Thermal magnetization of the spin-½ XY antiferromagnet in a field on the square–octagon lattice at T = 6

The infinite square–octagon lattice has sites A, B, C and D in each cell (x,y). The bonds are A–B, A–C, A–D(0,−1), B–C(−1,0), B–D, C–D and their translates, where a bare letter means cell 0. Each site has Pauli matrices X, Y, Z, and H is the sum of XᵢXⱼ + YᵢYⱼ over bonds and −3 Zᵢ over sites. Bound ⟨Z₁⟩, where spin 1 is on A, in any equilibrium state at temperature T = 6 that has all of H's symmetries.

Bounds are rounded outwards (lower ones down, upper ones up), unless marked "about". Gaps come from the printed numbers.

In equilibrium no local operator a can lower the free energy, which gives the energy–entropy balance ⟨a†[H,a]⟩/T ≥ ⟨a†a⟩ ln(⟨a†a⟩/⟨aa†⟩). The right side is convex, and so at least its tangent (1 + t)⟨a†a⟩ − c⟨aa†⟩ whenever c ≥ eᵗ.

Number the nearby sites 2 = B, 3 = C, 4 = D(0,−1), 5 = C(−1,0), 6 = D. Then [H, X₁] = −2iZ₁Y₂ − 2iZ₁Y₃ − 2iZ₁Y₄ − 6iY₁ and [H, Z₁] = −2iY₁X₂ + 2iX₁Y₂ − 2iY₁X₃ + 2iX₁Y₃ − 2iY₁X₄ + 2iX₁Y₄, and so on. Symmetry, with complex conjugation, reduces the averages needed below to m₁ = ⟨Z₁⟩, m₂ = ⟨Z₁Z₂⟩, m₃ = ⟨X₁X₂⟩, m₄ = ⟨X₁X₄⟩, m₅ = ⟨Z₁X₂X₄⟩, m₆ = ⟨Z₁X₂X₃⟩, m₇ = ⟨X₂X₄⟩ and m₈ = ⟨X₂X₃⟩. Each inequality is scaled to whole numbers.

For a lower bound:
a = X₂ + iY₂ + Z₁X₂ + iZ₁Y₂ has ⟨a†a⟩ = 4 − 4m₂, ⟨aa†⟩ = 4 + 8m₁ + 4m₂ and ⟨a†[H,a]⟩ = −24 + 24m₂ − 32m₃ − 16m₄, and with t = 0, c = 1 gives −3 + 6m₁ + 9m₂ − 4m₃ − 2m₄ ≥ 0.
a = X₂ + iY₂ − X₁ − iY₁ has ⟨a†a⟩ = 4 − 4m₁ − 4m₃, ⟨aa†⟩ = 4 + 4m₁ − 4m₃ and ⟨a†[H,a]⟩ = −24 + 32m₁ − 8m₂ + 8m₃ − 8m₄ + 8m₅ + 8m₆, and with t = −1/8, c = 23/26 gives −309 + 965m₁ − 104m₂ + 101m₃ − 104m₄ + 104m₅ + 104m₆ ≥ 0.
a = X₂ + iY₂ + X₁ + iY₁ has ⟨a†a⟩ = 4 − 4m₁ + 4m₃, ⟨aa†⟩ = 4 + 4m₁ + 4m₃ and ⟨a†[H,a]⟩ = −24 + 16m₁ + 8m₂ − 40m₃ − 8m₄ − 8m₅ − 8m₆, and with t = −1/2, c = 5/8 gives −21 + 43m₁ + 8m₂ − 37m₃ − 8m₄ − 8m₅ − 8m₆ ≥ 0.
a = Z₂ − iX₁Y₂ + iY₁X₂ − Z₁ has ⟨a†a⟩ = 4 − 4m₂ − 8m₃, ⟨aa†⟩ = 4 − 4m₂ + 8m₃ and ⟨a†[H,a]⟩ = 16 − 16m₂ − 48m₃ − 16m₄ + 16m₇ + 16m₈, and with t = 3/2, c = 9/2 gives 4 − 4m₂ + 18m₃ − m₄ + m₇ + m₈ ≥ 0.
Added with weights 9, 1, 12, 21, these make −504 + 1535m₁ − 11m₂ − m₃ − 239m₄ + 8m₅ + 8m₆ + 21m₇ + 21m₈ ≥ 0. As no m exceeds 1 in size, m₁ ≥ 39/307, about 0.127.

For an upper bound:
a = X₂ − iY₂ − X₁ + iY₁ has ⟨a†a⟩ = 4 + 4m₁ − 4m₃, ⟨aa†⟩ = 4 − 4m₁ − 4m₃ and ⟨a†[H,a]⟩ = 24 + 16m₁ − 8m₂ − 40m₃ − 8m₄ − 8m₅ − 8m₆, and with t = 1, c = 11/4 gives 21 − 49m₁ − 4m₂ − 29m₃ − 4m₄ − 4m₅ − 4m₆ ≥ 0.
a = X₂ − iY₂ + X₁ − iY₁ has ⟨a†a⟩ = 4 + 4m₁ + 4m₃, ⟨aa†⟩ = 4 − 4m₁ + 4m₃ and ⟨a†[H,a]⟩ = 24 + 32m₁ + 8m₂ + 8m₃ − 8m₄ + 8m₅ + 8m₆, and with t = 3/2, c = 9/2 gives 9 − 17m₁ + m₂ + 7m₃ − m₄ + m₅ + m₆ ≥ 0.
Added with weights 1, 4, these make 57 − 117m₁ − m₃ − 8m₄ ≥ 0. As no m exceeds 1 in size, m₁ ≤ 22/39, about 0.564.

Imposing this for every a on k connected sites, at 12 equally spaced t up to ±1.375, with stationarity and positive density matrices on k + 1 sites, is a semidefinite program. Gaps are relative to the last interval's midpoint, 0.431.
k | shapes of k sites | unknown averages | m₁ ≥ | m₁ ≤ | gap | time
1 | 1 | 5 | −0.002 | 0.566 | 132% | 0.09 s
2 | 2 | 16 | 0.346 | 0.492 | 34% | 0.3 s
3 | 2 | 99 | 0.378 | 0.483 | 24% | 3 s

At k = 3, the range is [−1.000, 1.000] without the balance inequalities, [0.378, 0.799] with only the negative t, [0.284, 0.483] with only the positive t, and [0.375, 0.491] with four t up to ±1.125. Leaving out stationarity gives [0.377, 0.483]. At other temperatures, with the t spaced to suit, it is [0.119, 0.128] at T = 24, [0.223, 0.257] at T = 12, [0.519, 0.751] at T = 3 and [0.584, 0.921] at T = 3/2.